Completing the square for H₇⁶⁺ as a capped trigonal prism

Nuclei 1–3 (charge 1) are at height z = 0.4, 0.6 from the z axis, at azimuths 0°, 120° and 240°; nuclei 4–6 (charge 1) are at height z = −0.4, 0.6 from the z axis, at azimuths 0°, 120° and 240°; nucleus 7 (charge 1) is at (0,0,1). They are held fixed. An electron in ℝ³, at distances r₁, …, r₇ from them, has H = −½Δ − 1/r₁ − … − 1/r₇ in atomic units. We bound its ground energy E from below by an inequality that holds point by point.

Bounds are rounded outwards (lower ones down, upper ones up). Gaps, and the percentages of them closed, come from the printed numbers.

For any real vector field F, ‖∇ψ + Fψ‖² ≥ 0 shows that E is at least the infimum of W = V + ½div F − ½|F|², V being H's potential. With unit vectors uᵢ pointing away from the nuclei, div uᵢ = 2/rᵢ. So F = u₁ + u₂ + u₃ + u₄ + u₅ + u₆ + u₇ cancels V exactly, but reaches |F| = 7 far away and proves only E ≥ −24.5.

The point group C₃v makes the sites within {1–3} and {4–6} equivalent. The distances are
site | to 1 | to 2 | to 3 | to 4 | to 5 | to 6 | to 7
1 | 0 | 1.04 | 1.04 | 0.8 | 1.31 | 1.31 | 0.849
4 | 0.8 | 1.31 | 1.31 | 0 | 1.04 | 1.04 | 1.52
7 | 0.849 | 0.849 | 0.849 | 1.52 | 1.52 | 1.52 | 0

Keep those cusps but let F = Σ fᵢuᵢ weaken with tᵢ = rᵢ/(rᵢ + 1). Then V + ½div F = Σ [(fᵢ − Zᵢ)/rᵢ + ½uᵢ·∇fᵢ], Zᵢ being the charges. Tuning the coefficients, and then searching among round ones nearby, gives
f₁ = 1 − 1.9t₁ − 1.7t₁² + t₁(t₂+t₃) + 1.2t₁t₄ + 0.6t₁(t₅+t₆) + 0.8t₁t₇,
f₄ = 1 − 1.5t₄ − 2.4t₄² + 0.1t₄t₁ + 0.1t₄(t₂+t₃) + 0.6t₄(t₅+t₆) + 0.9t₄t₇,
f₇ = 1 − 1.3t₇ − 2.5t₇² − 0.3t₇(t₁+t₂+t₃) + 0.3t₇(t₄+t₅+t₆),
and the others by symmetry. Far away every t is 1, so Σ fᵢ = 3×2.6 + 3×(−0.5) + (−2.8) = 3.5 and W = −6.125. At some nearer points, in floating point, with W from the two rounded columns before it:
point | all tᵢ | all fᵢ | V + ½div F | ½F² | W
centroid | 0.39 0.39 0.39 0.45 0.45 0.45 0.46 | 0.87 0.87 0.87 0.33 0.33 0.33 −0.11 | −6.924 | 0.032 | −6.956
midway 1–4 | 0.29 0.53 0.53 0.29 0.53 0.53 0.54 | 1.02 0.77 0.77 0.73 0.13 0.13 −0.42 | −5.472 | 0.836 | −6.308
midway 1–7 | 0.30 0.46 0.46 0.53 0.58 0.58 0.30 | 1.02 0.85 0.85 0.10 −0.05 −0.05 0.43 | −5.865 | 0.780 | −6.645
midway 1–2 | 0.34 0.34 0.47 0.49 0.49 0.55 0.40 | 0.95 0.95 0.78 0.23 0.23 0.04 0.12 | −6.335 | 0.427 | −6.762
midway 4–5 | 0.49 0.49 0.55 0.34 0.34 0.47 0.59 | 0.84 0.84 0.78 0.61 0.61 0.27 −0.70 | −5.773 | 1.028 | −6.801
At a nucleus W stays finite, but can depend on the direction of approach: −5.82 ± 0.83 at 1, −6.18 ± 0.58 at 4 and −6.69 ± 0.04 at 7. The lowest value that a search finds is −6.983, at the distances 0.24, 1.2, 1.2, 0.93, 1.5, 1.5, 0.95 from the nuclei. Points prove nothing between them, so interval arithmetic covers space, up to symmetry, with about 60000 boxes, and proves W ≥ −6.99 in all of them and beyond. Hence E ≥ −6.99.

W is concave in the coefficients, so tuning them is a convex problem. The proved floors below come from unrounded coefficients, tuned with a penalty on their size and a margin far away to spare boxes; the last column is the optimum without those, on sample points and uncertified. If ten million boxes give no proof, the penalty is raised, and the table counts only the last try. Gaps are measured from the top of −6.7059 ≤ E ≤ −6.7038, which 14 Sturmian shells give in 1.9 s.
terms in fᵢ | coefficients | E ≥ | gap/(−E) | boxes | time | optimum
tᵢ | 3 | −9.38 | 40% | 2000 | 0.5 s | −9.35
up to tᵢ² | 6 | −8.85 | 32% | 30000 | 0.5 s | −8.79
up to tᵢ⁴ | 12 | −7.42 | 11% | 100000 | 0.9 s | −7.36
up to tᵢ², tᵢtⱼ | 16 | −6.92 | 3.2% | 200000 | 3.6 s | −6.88
up to tᵢ³, tᵢtⱼ | 19 | −6.783 | 1.2% | 5000000 | 51 s | −6.776
up to tᵢ⁴, tᵢtⱼ, tᵢ²tⱼ, tᵢtⱼ² | 42 | −6.729 | 0.38% | 9000000 | 91 s | −6.723

From the optimum −8.79, two more powers of tᵢ close 69% of the gap, and the products tᵢtⱼ instead close 92%. Leaving out one product and its symmetric partners lowers the optimum −6.88 to −6.93 for t₁t₄ (0.8 apart), but widens the fourth row's optimal gap by under a fifth for t₁t₂ (1.04 apart), t₁t₅ (1.31 apart), t₁t₇ (0.849 apart), t₄t₅ (1.04 apart) or t₄t₇ (1.52 apart).